Density-matrix bounds for BCl₂ as Cl1–B–Cl2 bends, (7e, 7o)

The model geometry is C2v, with these bond lengths in Å: each B–Cl 1.73. Angle: Cl1–B–Cl2 125°. From there the angle Cl1–B–Cl2 is set to θ = 90°, 105°, 120°, 135°, 150°, 165° and 180°. At each point H is the Coulomb Hamiltonian of 7 electrons in the 7 natural orbitals of a ²A₁ CASSCF/cc-pVDZ solution, with 16 inner orbitals (7 a₁, 2 a₂, 1 b₁, 6 b₂) kept full. This finite model is defined by its integrals in double precision, and its lower bounds say nothing about the continuum.

Orbitals at 120° (C2v labels; main atomic weights):
1 (b₁): π(B–Cl); Cl 3p 83%, B 2p 16%
2 (b₂): σ(B–Cl); Cl 3p 73%, B 2p 24%
3 (a₁): σ(B–Cl); Cl 3p 68%, B 2s 25%
4 (a₁): on B; B 2p 54%, B 2s 36%
5 (a₁): σ*(B–Cl); Cl 3p 28%, B 2s 25%, B 2p 22%, non-valence 17%
6 (b₁): π*(B–Cl); B 2p 74%, Cl 3p 16%, non-valence 10%
7 (b₂): σ*(B–Cl); B 2p 42%, Cl 3p 23%, non-valence 26%

E(θ) is H's lowest doublet eigenvalue, in millihartree (mEh) from −943.711 hartree. The correlation energy will mean its depth below Φ, the high-spin determinant of these orbitals with most weight in that state. How do the lower bounds hold up along this path, and what do they prove about its shape?

Energy bounds are rounded outwards (lower ones down, upper ones up). The gaps and percentages that follow come from the printed numbers.

⟨H⟩ is linear in the one- and two-electron density matrices (the moments), so its minimum under conditions that every state obeys is a lower bound, here certified in interval arithmetic. The minimizing moments are called the optimum. With annihilators a, occupations n = a†a and their total N, ⟨B†B⟩ ≥ 0 for any linear combination B of monomials aa (D), a†a† (Q) or a†a (G). For aaa (T1) or a†aa (T2), the three-electron terms cancel in ⟨B†B + BB†⟩ ≥ 0. With S_z = S = 1/2, the sum rules are ⟨X(N↑ − 4)⟩ = ⟨X(N↓ − 3)⟩ = ⟨XS₊⟩ = 0 for X = 1 or a†a.

Full CI gives the trial state Ψ (²A₁), which is numerically exact, so the gaps below are the lower bounds' own slack.
θ | natural occupations | weight of Φ | correlation energy | E ≤
90° | 1.99 1.98 1.98 1.00 0.02 0.02 0.02 | 0.97 | 42.0 | 26.047
105° | 1.99 1.98 1.98 1.00 0.02 0.02 0.02 | 0.97 | 40.6 | −24.440
120° | 1.99 1.98 1.98 1.00 0.02 0.02 0.02 | 0.97 | 39.7 | −39.654
135° | 1.99 1.98 1.98 1.00 0.02 0.02 0.02 | 0.97 | 39.6 | −36.877
150° | 1.99 1.98 1.98 1.00 0.02 0.02 0.02 | 0.97 | 40.2 | −22.427
165° | 1.99 1.98 1.98 1.00 0.03 0.02 0.02 | 0.97 | 41.4 | 0.116
180° | 1.99 1.98 1.97 1.00 0.03 0.02 0.02 | 0.96 | 44.0 | 19.368

Lower bounds, with each gap as a share of the correlation energy:
θ | DQ | DQG | DQG+T1 | DQG+T1+T2
90° | −121.2 (351%) | 21.80 (10%) | 24.921 (2.7%) | 25.937 (0.26%)
105° | −165.3 (347%) | −28.43 (9.8%) | −25.439 (2.5%) | −24.541 (0.25%)
120° | −177.3 (347%) | −43.51 (9.7%) | −40.594 (2.4%) | −39.749 (0.24%)
135° | −173.4 (345%) | −40.72 (9.7%) | −37.814 (2.4%) | −36.971 (0.24%)
150° | −159.1 (340%) | −26.34 (9.7%) | −23.405 (2.4%) | −22.522 (0.24%)
165° | −136.8 (331%) | −3.98 (9.9%) | −0.944 (2.6%) | 0.016 (0.24%)
180° | −110.8 (296%) | 14.86 (10%) | 18.367 (2.3%) | 19.275 (0.21%)
mean seconds | 0.1 | 0.2 | 0.4 | 2.5

Next is the DQG optimum, uncertified. An eigenvalue is the least value of a condition's mean square over B with coefficients of norm 1 (– if above −10⁻⁵).
θ | DQG gap | largest difference from Ψ's occupations | T1 eigenvalue | T2 eigenvalue | gap closed by T1
90° | 4.247 | 0.0047 | −0.0036 | −0.0062 | 73%
105° | 3.99 | 0.0045 | −0.0033 | −0.0056 | 75%
120° | 3.856 | 0.0047 | −0.0033 | −0.0053 | 76%
135° | 3.843 | 0.0053 | −0.0035 | −0.0053 | 76%
150° | 3.913 | 0.0061 | −0.0039 | −0.0056 | 75%
165° | 4.096 | 0.0072 | −0.0049 | −0.0069 | 74%
180° | 4.508 | 0.0079 | −0.0068 | −0.011 | 78%

At 90°, Ψ has the leading weights |2221000⟩ 0.971, |2111110⟩ 0.0058, |1211101⟩ 0.0043 (digits are occupations of that point's natural orbitals, in order). The DQG optimum violates T1, for example on orbitals 1 [π(B–Cl)], 2 [σ(B–Cl)] and 7 [π*(B–Cl)]. For B = a₇↓a₂↑a₁↓ (braces are anticommutators), {B†, B} = n₁↓n₂↑n₇↓ + (1−n₁↓)(1−n₂↑)(1−n₇↓) = 1 − n₁↓ − n₂↑ − n₇↓ + n₁↓n₂↑ + n₁↓n₇↓ + n₂↑n₇↓ has the mean 0.0009 in Ψ, but −0.0018 in that optimum. Alone, this inequality, the better of two tried, gives E ≥ 21.87, closing 1.6% of the gap.

At 120°, Ψ has the leading weights |2221000⟩ 0.973, |2111101⟩ 0.0055, |1211110⟩ 0.0038. The DQG optimum violates T1, for example on orbitals 1 [π(B–Cl)], 3 [σ(B–Cl)] and 6 [π*(B–Cl)]. For B = a₆↓a₃↑a₁↓, {B†, B} = n₁↓n₃↑n₆↓ + (1−n₁↓)(1−n₃↑)(1−n₆↓) = 1 − n₁↓ − n₃↑ − n₆↓ + n₁↓n₃↑ + n₁↓n₆↓ + n₃↑n₆↓ has the mean 0.0009 in Ψ, but −0.0017 in that optimum. Alone, this inequality gives E ≥ −43.45, closing 1.6% of the gap.

That optimum also violates T2, for example on orbitals 1 [π(B–Cl)], 4 [on B] and 6 [π*(B–Cl)]. Take B₁ = a†₄↑a₆↓a₄↓ and B₂ = a†₆↑a₆↓a₁↓.
rounded mean of | Ψ | DQG
{B₁†, B₁} = (1−n₄↑)n₄↓n₆↓ + n₄↑(1−n₄↓)(1−n₆↓) = n₄↑ − n₄↑n₄↓ − n₄↑n₆↓ + n₄↓n₆↓ | 0.9892 | 0.9884
{B₂†, B₂} = n₁↓(1−n₆↑)n₆↓ + (1−n₁↓)n₆↑(1−n₆↓) | 0.0008 | 0.0002
{B₁†, B₂} = −[n₆↓ + (1−n₆↓)]a†₄↓a†₆↑a₄↑a₁↓ = −a†₄↓a†₆↑a₄↑a₁↓ | −0.0253 | −0.0403
In the last column the cross term's size exceeds the Cauchy–Schwarz limit √(0.9884×0.0002) = 0.0141. For B = B₁ + 16B₂, ⟨B†B + BB†⟩ = 0.9884 + 256×0.0002 − 32×0.0403 = −0.2500, against 0.3844 in Ψ. Alone, this 2×2 block gives E ≥ −43.47, closing 1.0% of the gap.

At 180°, where the DQG gap is largest in mEh, Ψ has the leading weights |2221000⟩ 0.964, |2211100⟩ 0.0082, |2111110⟩ 0.0067. The DQG optimum violates T1, for example on orbitals 1 [π(B–Cl)], 3 [σ(B–Cl)] and 7 [π*(B–Cl)]. For B = a₇↓a₃↑a₁↓, {B†, B} = n₁↓n₃↑n₇↓ + (1−n₁↓)(1−n₃↑)(1−n₇↓) = 1 − n₁↓ − n₃↑ − n₇↓ + n₁↓n₃↑ + n₁↓n₇↓ + n₃↑n₇↓ has the rounded mean 0.000 in Ψ, but −0.003 in that optimum. Alone, this inequality gives E ≥ 14.96, closing 2.2% of the gap.

That optimum also violates T2, for example on orbitals 3 [σ(B–Cl)], 4 [B 2pπ] and 7 [π*(B–Cl)]. Take B₁ = a†₇↓a₄↑a₃↑ and B₂ = a†₃↓a₇↑a₄↑.
rounded mean of | Ψ | DQG
{B₁†, B₁} = n₃↑n₄↑(1−n₇↓) + (1−n₃↑)(1−n₄↑)n₇↓ = n₇↓ + n₃↑n₄↑ − n₃↑n₇↓ − n₄↑n₇↓ | 0.9767 | 0.9815
{B₂†, B₂} = (1−n₃↓)n₄↑n₇↑ + n₃↓(1−n₄↑)(1−n₇↑) | 0.0036 | 0.0014
{B₁†, B₂} = [n₄↑ + (1−n₄↑)]a†₃↑a†₃↓a₇↓a₇↑ = a†₃↑a†₃↓a₇↓a₇↑ | −0.0359 | −0.0682
In the last column the cross term's size exceeds the Cauchy–Schwarz limit √(0.9815×0.0014) = 0.0371. For B = B₁ + 10B₂, ⟨B†B + BB†⟩ = 0.9815 + 100×0.0014 − 20×0.0682 = −0.2425, against 0.6187 in Ψ. Alone, this 2×2 block gives E ≥ 14.93, closing 1.6% of the gap.

One point's lower bound and another's upper bound enclose E(180°) − E(120°), which the trial energies put at 59.022.
conditions | at least | at most | width over that
DQG | 14.86 − (−39.654) = 54.514 | 19.368 − (−43.51) = 62.878 | 14%
DQG+T1 | 18.367 − (−39.654) = 58.021 | 19.368 − (−40.594) = 59.962 | 3.3%
DQG+T1+T2 | 19.275 − (−39.654) = 58.929 | 19.368 − (−39.749) = 59.117 | 0.32%
DQG+T1 proves that 120° is the lowest of these points in this orbital space, whereas DQG cannot rule out 135°.